Random isotopes in a harmonic maple-leaf lattice: the zero-point energy

Atoms of mass 1 on the infinite maple-leaf lattice (the 3.3.3.3.6 tiling, whose bonds form disjoint hexagons, disjoint triangles and dimers) have one displacement x each. A site has 2 hexagon bonds, 2 triangle bonds and 1 dimer bond. A bond costs ½K(x_i − x_j)², with K = 2 (hexagon), 1 (triangle) and 6 (dimer). Independently, with probability 1/4, each atom has its mass multiplied by 3.
Bound the quantum ground-state energy per atom, e, with ħ = 1.

Bounds and ranges, including those in percent, are rounded outwards (lower ends down, upper ends up). Gaps and other percentages come from the printed bounds.

Let ξ = 1 or 1/3 be the factor on an atom's inverse mass, so that ξ_k = ⟨ξᵏ⟩ = 5/6, 7/9, 41/54, 61/81, 365/486. With D the force-constant matrix in mass-weighted coordinates, e = ½ tr √D per atom. This is 1.63421 to 1.63427 if every ξ = 1, and 0.94351 to 0.94355 if every ξ = 1/3. It is jointly concave in the ξ's and, as a trace norm, jointly convex in their square roots. By Jensen's inequality, the uniform crystal with ξ = 5/6 gives e ≤ 1.4919, and that with ξ = 0.7998 ≤ ⟨√ξ⟩² gives e ≥ 1.4615. The latter is also the energy of two pure domains, up to rounding.

At most μ₀ = 1 mode per atom can have ω > 0. The moments μ_k = tr Dᵏ per atom are sums over closed walks on the atoms. Staying has the weight 12/m, and stepping along a bond −K/m. Using one atom j times brings a factor ξ_j:
μ₁ = 12ξ₁ = 10
μ₂ = 144ξ₂ + 46ξ₁² = 2591/18
μ₃ = 1728ξ₃ + 1656ξ₁ξ₂ − 74ξ₁³ = 252991/108
μ₄ = 20736ξ₄ + 26496ξ₁ξ₃ + 14578ξ₂² − 1980ξ₁²ξ₂ + 112ξ₁⁴ = 3254888/81
μ₅ = 248832ξ₅ + 397440ξ₁ξ₄ + 477240ξ₂ξ₃ − 6120ξ₁²ξ₃ − 11050ξ₁ξ₂² − 440ξ₁³ξ₂ − 1480ξ₁⁵ = 688699895/972

Now 2e sums ω over the modes, and μ_k sums ω²ᵏ. By Hölder's inequality, e ≤ ½√(μ₀μ₁) ≤ 1.5812 and e ≥ ½√(μ₁³/μ₂) ≥ 1.3178. Polynomials that are nonnegative for ω ≥ 0 and have no odd power beyond ω, summed over the modes, do better:
(ω − 2)²(ω − 4)²(ω² + 12ω + 44) = ω⁶ − 48ω⁴ + 1200ω² − 3456ω + 2816 ≥ 0, so 6912e ≤ 2816μ₀ + 1200μ₁ − 48μ₂ + μ₃, or e ≤ 1.4829.
ω(ω − 3)²(ω − 4)²(61ω³ + 854ω² + 4309ω + 8232) = 61ω⁸ − 3194ω⁶ + 64621ω⁴ − 762480ω² + 1185408ω ≥ 0, so 2370816e ≥ 762480μ₁ − 64621μ₂ + 3194μ₃ − 61μ₄, or e ≥ 1.4145.

Such polynomials with n double roots need the moments up to μ_2n, and the best roots are Gauss nodes. The moments are exact, from an expansion in the fluctuations of ξ with the listed number of terms.
n | μ_2n/μ_(2n−1) | terms | e ≥ | e ≤ | gap/upper bound | seconds from n − 1 to n
2 | 17.2 | 439 | 1.4238 | 1.4822 | 3.9% | 0.002
3 | 17.9 | 2707 | 1.4468 | 1.4705 | 1.6% | 0.005
4 | 18.3 | 15242 | 1.4559 | 1.4669 | 0.75% | 0.02
5 | 18.5 | 82155 | 1.4592 | 1.4658 | 0.45% | 0.1
6 | 18.6 | 433912 | 1.4613 | 1.4651 | 0.26% | 0.8
7 | 18.7 | 2258517 | 1.46221 | 1.46474 | 0.17% | 6
In all, 1.46221 ≤ e ≤ 1.46474.

The random mixture lies 0.04% to 0.22% above two pure domains, so zero-point motion strictly favours demixing. At other probabilities, with n = 6 or the domains for the lower bound:
probability | μ₁ | μ₂ | e ≥ | e ≤ | excess over domains
0.1 | 11.2 | 38536/225 | 1.56514 (domains) | 1.56719 | at most 0.14%
0.5 | 8 | 904/9 | 1.2888 (domains) | 1.2933 | at most 0.35%
0.75 | 6 | 59.5 | 1.1161 (domains) | 1.1198 | at most 0.33%
0.9 | 4.8 | 36.16 | 1.01258 (domains) | 1.01487 | at most 0.23%